Building the Kantorovich potential of six electrons on 13 sites of a triangular lattice

A finite lattice model has six electrons, at most one per site. Along two unit vectors at 60°, the sites are A (1,0), B (2,0), C (3,0), D (0,1), E (1,1), F (2,1), G (3,1), H (0,2), J (1,2), K (2,2), L (0,3), M (1,3), P (0,4):

   A B C
  D E F G
   H J K
    L M
     P

The screened pair energy 200 exp(−r/5)/r is rounded to w = 164, 82, 67, 45, 37, 29, 27 at squared distances r² = 1, 3, 4, 7, 9, 12, 13. The mean occupations are ρ = A 0.95, B 0.7, C 0.35, D 0.7, E 0.7, F 0.4, G 0.3, H 0.4, J 0.35, K 0.3, L 0.3, M 0.3, P 0.25. A plan is a mixture of configurations (lists of occupied sites) with these means, and V is the least mean repulsion of any plan. No quantum state with these occupations has less.

The pair energies are
    B   C   D   E   F   G   H   J   K   L   M   P
A 164  67 164 164  82  45  82  67  45  45  37  27
B     164  82 164 164  82  67  82  67  45  45  29
C          45  82 164 164  45  67  82  37  45  27
D             164  67  37 164  82  45  67  45  37
E                 164  67 164 164  82  82  67  45
F                     164  82 164 164  67  82  45
G                          45  82 164  45  67  37
H                             164  67 164  82  67
J                                 164 164 164  82
K                                      82 164  67
L                                         164 164
M                                             164

Given any potential u on the sites, call a configuration's repulsion minus its sum of u its net energy. If c is the lowest of the 1716 net energies, averaging gives V ≥ c + Σ u_i ρ_i. Start from the Hartree potential Σ_{j≠i} w_ij ρ_j, rounded: u = A 515, B 585, C 480, D 532, E 703, F 656, G 435, H 585, J 641, K 497, L 470, M 443, P 316. The lowest is ACEHKP, with c = 1113 − 515 − 480 − 703 − 585 − 497 − 316 = −1983, so V ≥ −1983 + 3284.5 = 1301.5.

If every lowest configuration has at most k electrons in a set S, but ρ(S) > k, raising u on S by δ gains δ(ρ(S) − k), until a fuller configuration ties. Each step scans many sets for an S with a large gain. It lists the configurations that are lowest, then one that ties with them soonest and its present net energy.
1. S = ABDFH has ρ = 3.15 but gets 2 from ACEHKP. ACEFHM has 3 there, at 1409 − 515 − 480 − 703 − 656 − 585 − 443 = −1973, so δ = 10. Now u = (525, 595, 480, 542, 703, 666, 435, 595, 641, 497, 470, 443, 316), c = −2003, V ≥ 1313.
2. S = ABDEF has ρ = 3.45 but gets at most 3 from ACEFHM, ACEHKP. BDEFKL has 4 there, at 1506 − 595 − 542 − 703 − 666 − 497 − 470 = −1967, so δ = 36. Now u = (561, 631, 480, 578, 739, 702, 435, 595, 641, 497, 470, 443, 316), c = −2111, V ≥ 1329.2.
3. S = ABE has ρ = 2.35 but gets 2 from ACEFHM, BDEFKL. ABEGHM has 3 there, at 1342 − 561 − 631 − 739 − 435 − 595 − 443 = −2062, so δ = 49. Now u = (610, 680, 480, 578, 788, 702, 435, 595, 641, 497, 470, 443, 316), c = −2209, V ≥ 1346.35.
4. S = ADE has ρ = 2.35 but gets 2 from ABEGHM, ACEFHM, BDEFKL. ACDEKL has 3 there, at 1253 − 610 − 480 − 578 − 788 − 497 − 470 = −2170, so δ = 39. Now u = (649, 680, 480, 617, 827, 702, 435, 595, 641, 497, 470, 443, 316), c = −2287, V ≥ 1360.
5. S = ABCDEFGHJK has ρ = 5.15 but gets 5 from ABEGHM, ACDEKL, ACEFHM, BDEFKL. ABDEGJ has 6 there, at 1610 − 649 − 680 − 617 − 827 − 435 − 641 = −2239, so δ = 48. Now u = (697, 728, 528, 665, 875, 750, 483, 643, 689, 545, 470, 443, 316), c = −2527, V ≥ 1367.2.
6. S = ABCHJLP has ρ = 3.3 but gets at most 3 from ABDEGJ, ABEGHM, ACDEKL, ACEFHM, BDEFKL. ABEGHJ has 4 there, at 1603 − 697 − 728 − 875 − 483 − 643 − 689 = −2512, so δ = 15. Now u = (712, 743, 543, 665, 875, 750, 483, 658, 704, 545, 485, 443, 331), c = −2572, V ≥ 1371.7.
7. S = DHP has ρ = 1.35 but gets 1 from ABDEGJ, ABEGHJ, ABEGHM, ACDEKL, ACEFHM. ABDFHK has 2 there, at 1506 − 712 − 743 − 665 − 750 − 658 − 545 = −2567, so δ = 5. Now u = (712, 743, 543, 670, 875, 750, 483, 663, 704, 545, 485, 443, 336), c = −2577, V ≥ 1373.45.
8. S = BCDHJLM has ρ = 3.1 but gets 3 from ABDEGJ, ABDFHK, ABDFJP, ABEGHJ, ABEGHM, ACDEKL, ACEFHM. ABDFHM has 4 there, at 1409 − 712 − 743 − 670 − 750 − 663 − 443 = −2572, so δ = 5. Now u = (712, 748, 548, 675, 875, 750, 483, 668, 709, 545, 490, 448, 336), c = −2592, V ≥ 1373.95.
9. S = ABCDEFGHLP has ρ = 5.05 but gets 5 from ABDEGJ, ABDFHK, ABDFHM, ABDFJP, ABEGHJ, ABEGHM, ACDEKL, ACEFHM. ACDEFL has 6 there, at 1461 − 712 − 548 − 675 − 875 − 750 − 490 = −2589, so δ = 3. Now u = (715, 751, 551, 678, 878, 753, 486, 671, 709, 545, 493, 448, 339), c = −2607, V ≥ 1374.1.
10. S = DEHP has ρ = 2.05 but gets 2 from ABDEGJ, ABDFHK, ABDFHM, ABDFJP, ABEGHJ, ABEGHM, ACDEFL, ACDEKL, ACEFHM. BDEGJP has 3 there, at 1236 − 751 − 678 − 878 − 486 − 709 − 339 = −2605, so δ = 2. Now u = (715, 751, 551, 680, 880, 753, 486, 673, 709, 545, 493, 448, 341), c = −2611, V ≥ 1374.2.
11. S = ABCDEHP has ρ = 4.05 but gets 4 from ABDEGJ, ABDFHK, ABDFHM, ABDFJP, ABEGHJ, ABEGHM, ACDEFL, ACDEKL, ACEFHM, BDEGJP. ABCEHK has 5 there, at 1506 − 715 − 751 − 551 − 880 − 673 − 545 = −2609, so δ = 2. Now u = (717, 753, 553, 682, 882, 753, 486, 675, 709, 545, 493, 448, 343), c = −2619, V ≥ 1374.3.
12. S = BEFJKLM has ρ = 3.05 but gets 3 from ABCEHK, ABDEGJ, ABDFHK, ABDFHM, ABDFJP, ABEGHJ, ABEGHM, ACDEFL, ACDEKL, ACEFHM, BDEGJP. ABEFHM has 4 there, at 1610 − 717 − 753 − 882 − 753 − 675 − 448 = −2618, so δ = 1. Now u = (717, 754, 553, 682, 883, 754, 486, 675, 710, 546, 494, 449, 343), c = −2622, V ≥ 1374.35.

The lowest configurations can now be mixed into ρ, and such a plan attains the bound:
probability | configuration | repulsion | sum of u
0.25 | ACDEKL | 1253 | 3875
0.2 | ABDFJP | 1338 | 3960
0.15 | ABEGHM | 1342 | 3964
0.1 | ABDFHM | 1409 | 4031
0.05 | ABCEHK | 1506 | 4128
0.05 | ABDEGJ | 1610 | 4232
0.05 | ABEFHM | 1610 | 4232
0.05 | ABEGHJ | 1603 | 4225
0.05 | ACDEFL | 1461 | 4083
0.05 | BDEGJP | 1236 | 3858
Hence V = 0.25·1253 + 0.2·1338 + 0.15·1342 + 0.1·1409 + 0.05·1506 + 0.05·1610 + 0.05·1610 + 0.05·1603 + 0.05·1461 + 0.05·1236 = 1374.35, which is 268.12 below the mean field, Σ_{i<j} w_ij ρ_i ρ_j ≈ 1642.47. Relative to that 268.12, the gap was 27% initially, 10% after step 3, 0.99% after step 6, 0.093% after step 9 and 0.019% after step 11.